How many s, p, d, f and g electrons does Es⁴⁴⁺ have?

The einsteinium ion Es⁴⁴⁺ has 55 electrons and a fixed nucleus, with H = Σᵢ(−½∇ᵢ² − 99/rᵢ) + W (continuum, nonrelativistic, atomic units), where W sums 1/rᵢⱼ over 1485 pairs. Let n count the electrons with orbital angular momentum l. Bound ⟨n⟩ in an exact ground state, of energy E.

Bounds are rounded outwards (lower ones down, upper ones up). The gap and percentages come from the printed numbers.

The Hartree–Fock determinant [Kr] 4d¹⁰ 4f⁹ ⁶H° gives E ≤ −29418. So for any number t, a lower bound L on H + tn gives, in the ground state, t⟨n⟩ ≥ L − E ≥ L + 29418. Smearing the 55 electrons to Gaussians of width s lowers their repulsion, and their difference from a screening charge (charges q shaped like exp(−r²/a²)) has a positive Coulomb energy. Dropping that square gives Onsager's inequality W ≥ Σᵢu(rᵢ) − D, with u(r) = maxₛ[Σq erf(r/√(a² + s²))/r − 1/(√(2π)s)] and D = ΣΣqq′/√(π(a² + a′²)). That leaves independent electrons, whose lowest levels we add up. At t = 0, (q, a) = (1.8, 0.015), (5.3, 0.041), (16, 0.1), (32, 0.26) gives D ≤ 7455.86 (the unrounded sum of self-energies near 86.2, 273, 1021, 1571 and cross terms near 247, 321, 250, 885, 727, 2074). At a few radii, with one term for each Gaussian and the smeared electron's self-energy last, adding the terms as rounded:

r | best s | u(r) | screened charge 99 − ru
0.01 | 0.011 | 100 + 138 + 179 + 139 − 36 = 520 | 93.8
0.02 | 0.013 | 76 + 130 + 177 + 138 − 31 = 490 | 89.2
0.05 | 0.022 | 35.7 + 92.4 + 163.3 + 136.7 − 18.1 = 410.0 | 78.5
0.1 | 0.035 | 18.0 + 52.5 + 130.9 + 131.3 − 11.4 = 321.3 | 66.9
0.2 | 0.062 | 9.0 + 26.5 + 78.7 + 113.6 − 6.4 = 221.4 | 54.7
0.5 | 0.16 | 3.60 + 10.60 + 31.99 + 62.68 − 2.49 = 106.38 | 45.8

Lower bounds on the filled levels of −½∇² − 99/r + u are 1s² −4397.10, 2s² −834.43, 2p⁶ −813.38, 3s² −265.27, 3p⁶ −254.53, 3d¹⁰ −234.04, 4s² −112.90, 4p⁶ −107.74, 4d¹⁰ −98.05, 4f⁹ −84.97, so E ≥ −22358.93 − 7455.86 ≥ −29815. That gap, 397 or 1.3% of the upper bound's size, gets divided by t, so t can't be small, while a large t distorts the atom.

The term tn shifts every level of one l by t, so t > 0 bounds the count from below and t < 0 from above. Each time the screening is refitted and the levels are refilled. An l that the determinant leaves empty is only lowered. The table has the best t tried from a round series, and, if that gives information, a smaller and a larger one.

l | t | L | count
s | 100 | −29159 | ≥ 2.5
s | 200 | −28597 | ≥ 4.1
s | 500 | −27397 | ≥ 4.0
s | −30 | −30068 | ≤ 21.7
s | −70 | −30524 | ≤ 15.8
s | −150 | −32235 | ≤ 18.8
p | 100 | −28454 | ≥ 9.6
p | 200 | −27261 | ≥ 10.7
p | 500 | −25424 | ≥ 7.9
p | −30 | −30370 | ≤ 31.8
p | −70 | −31379 | ≤ 28.1
p | −150 | −34254 | ≤ 32.3
d | 70 | −28856 | ≥ 8.0
d | 150 | −28056 | ≥ 9.0
d | 300 | −27542 | ≥ 6.2
d | −30 | −30415 | ≤ 33.3
d | −70 | −31559 | ≤ 30.6
d | −150 | −34420 | ≤ 33.4
f | 7000 | −29558 | ≥ −0.1 (no information)
f | −20 | −30029 | ≤ 30.6
f | −50 | −30451 | ≤ 20.7
f | −100 | −31691 | ≤ 22.8
g | −20 | −29815 | ≤ 19.9
g | −50 | −29865 | ≤ 9.0
g | −100 | −30734 | ≤ 13.2

With the p levels raised by 200, (q, a) = (1.8, 0.015), (7.2, 0.047), (17, 0.12), (28.6, 0.27) gives D ≤ 7268.62 and, per electron, the lower bounds 1s² −4408.10, 2s² −840.62, 2p⁶ −620.28, 3s² −268.25, 3d¹⁰ −237.66, 4s² −114.78, 4d¹⁰ −100.01, 4f¹⁴ −86.80, 5s² −63.04, 3p⁵ −57.76, so H + tn ≥ −19991.96 − 7268.62 ≥ −27261. Compared with t = 0, the filling has 5 more in 4f and 2 more in 5s, with 1 fewer in 3p and 6 fewer in 4p. Hence the p count is ≥ (−27261 + 29418)/200 ≥ 10.7.

With the d levels raised by 150, (q, a) = (1.9, 0.015), (7, 0.046), (22, 0.13), (23.6, 0.31) gives D ≤ 7154.40 and, per electron, the lower bounds 1s² −4407.15, 2s² −842.77, 2p⁶ −822.19, 3s² −270.70, 3p⁶ −260.16, 4s² −116.87, 4p⁶ −111.77, 3d¹⁰ −90.16, 4f¹⁴ −89.14, 5s² −63.91, 5p³ −61.44, so H + tn ≥ −20901.40 − 7154.40 ≥ −28056. Compared with t = 0, the filling has 5 more in 4f, 2 more in 5s and 3 more in 5p, with 10 fewer in 4d. Hence the d count is ≥ (−28056 + 29418)/150 ≥ 9.0.

With the g levels lowered by 50, (q, a) = (1.8, 0.015), (6.7, 0.044), (17, 0.11), (29, 0.31) gives D ≤ 6893.36 and, per electron, the lower bounds 1s² −4410.42, 2s² −848.49, 2p⁶ −827.23, 3s² −277.79, 3p⁶ −267.29, 3d¹⁰ −247.48, 4s² −120.02, 4p⁶ −115.00, 4d¹⁰ −105.72, 5g⁹ −96.54, so H + tn ≥ −22971.42 − 6893.36 ≥ −29865. Compared with t = 0, the filling has 9 more in 5g, with 9 fewer in 4f. Hence the g count is ≤ (−29865 + 29418)/(−50) ≤ 9.0.

Taking the best rows, and that each count lies between 0 and 55:

l | determinant | certified
s | 2 + 2 + 2 + 2 | 4.1 to 15.8
p | 6 + 6 + 6 | 10.7 to 28.1
d | 10 + 10 | 9.0 to 30.6
f | 9 | 0.0 to 20.7
g | 0 | 0.0 to 9.0

The lower bounds account for 23.8 of the 55 electrons, or 43%. The table shows a positive mean count for s, p and d, and leaves that open for f and g.